Periodic minorants for the fluxonium potential 0.5φ² + cos φ

A Josephson junction shunted by an inductor, at half a flux quantum, has H = 4n² + V in units of its charging energy, with V = 0.5φ² + cos φ. Here n = −i d/dφ, and φ runs over the whole line. Bound the two lowest levels, E₀ and E₁.

Bounds, including those on π² and E₁ − E₀, are rounded outwards (lower ones down, upper ones up). Gaps come from the printed numbers.

Replacing the cosine by −1 leaves an oscillator of frequency √8, so E₀ ≥ 0.41 and E₁ ≥ 3.24. To do better, take a whole number M, put z = cos(φ/M), and keep the first J of the positive terms in φ² = M²[2(1 − z) + (1/3)(1 − z)² + (4/45)(1 − z)³ + …], for |φ| ≤ πM. Neumann cuts at ±πM only lower the levels, so in each parity the lesser of the inner level and the least V outside is a lower bound. With M = 2, V > 18.6 outside, as π² > 9.8, and J = 1 gives V ≥ 2z² − 4z + 3 inside. The inner problem's lowest even and odd states ψ have the sign of a factor G, so μₜ = ∫zᵗGψ dφ are moments of a positive measure (Handy and Bessis). Write (H − E)Gh(z) = GR, with primes for d/dz. Then ∫GRψ dφ = 0 is their recursion.
For E₀, with G = 1 and μ₀ = 1:
  R = (z² − 1)h″ + zh′ + (2z² − 4z + 3 − E)h
  2μₜ₊₂ − 4μₜ₊₁ + [(t² + 3) − E]μₜ − t(t − 1)μₜ₋₂ = 0
  μ₂ = −1.5 + 0.5E + 2μ₁
  μ₃ = −3 + E + 2μ₁ + 0.5Eμ₁
  μ₄ = 0.25 − 0.5E + 0.25E² − 3μ₁ + 2Eμ₁
At E = 1.743,
  h = −z⁴ − z³ + 7.74z² + 19.4z + 12.37
  h′ = −4z³ − 3z² + 15.48z + 19.4
  h″ = −12z² − 6z + 15.48
  R = −2z⁶ + 2z⁵ + 2.223z⁴ − 2.417z³ − 0.17082z² + 0.3058z + 0.06909
R is positive for −1 < z < 1, with minimum 0.0043 at z ≈ 0.728. As h > 0 too, the local energy E + R/h exceeds E, and E₀ > 1.743 (Barta).
For E₁, with G = sin(φ/4) and μ₀ = 1:
  R = (z² − 1)h″ + (2z + 1)h′ + (2z² − 4z + 3.25 − E)h
  2μₜ₊₂ − 4μₜ₊₁ + [0.25(4t² + 4t + 13) − E]μₜ + tμₜ₋₁ − t(t − 1)μₜ₋₂ = 0
  μ₂ = −1.625 + 0.5E + 2μ₁
  μ₃ = −3.75 + E + 1.375μ₁ + 0.5Eμ₁
  μ₄ = (65 − 72E + 16E² − 480μ₁ + 128Eμ₁)/64
At E = 3.44,
  h = z² + 2.6z + 1.8
  h′ = 2z + 2.6
  h″ = 2
  R = 2z⁴ + 1.2z³ − 0.99z² − 0.494z + 0.258
R is positive for −1 < z < 1, with minimum 0.026 at z ≈ 0.438. Also h > 0, so E₁ > 3.44.

The table has the best bounds found for other M and J too, each with an exactly checked h. Diagonalization guides the choice of M, E and the highest moment, and the times leave out the lower orders run first. The gap is from E₀'s lower bound to its best upper bound, which is given below, relative to E₁ − E₀ ≈ 2.14.

M | J | highest moment in either parity | E₀ ≥ | E₁ ≥ | gap | seconds
2 | 1 | 8 | 1.744 | 3.56 | 0.051 | 0.1
2 | 2 | 8 | 1.830 | 3.87 | 0.011 | 0.1
3 | 1 | 12 | 1.807 | 3.81 | 0.022 | 0.2
3 | 3 | 16 | 1.85304 | 3.9878 | 3.9×10⁻⁴ | 0.3
4 | 4 | 20 | 1.853856 | 3.99242 | 1.1×10⁻⁵ | 0.5
5 | 8 | 32 | 1.8538791271 | 3.992569359 | 8.9×10⁻¹⁰ | 2

For M = 3 and J = 3 the potential is 3.6z³ + 2.7z² − 16.2z + 10.9. Moments up to z⁴, z⁸, z¹² and z¹⁶ give E₀ ≥ 1.21, 1.8447, 1.85302 and 1.85304.

From above, a Gaussian of variance v, and φ times it, have the energies
  1/v + 0.5v + exp(−0.5v)
  3/v + 1.5v + (1 − v) exp(−0.5v)

oscillator states of each parity | v | E₀ ≤ | E₁ ≤
1 | 2 | 1.868 | 4.14
4 | 1 | 1.8538881 | 3.992612
12 | 1 | 1.8538791290 | 3.992569377
45 | 0.6 | 1.8538791292 | 3.992569378

So the best bounds put the transition energy E₁ − E₀ in [2.1386902300, 2.1386902499].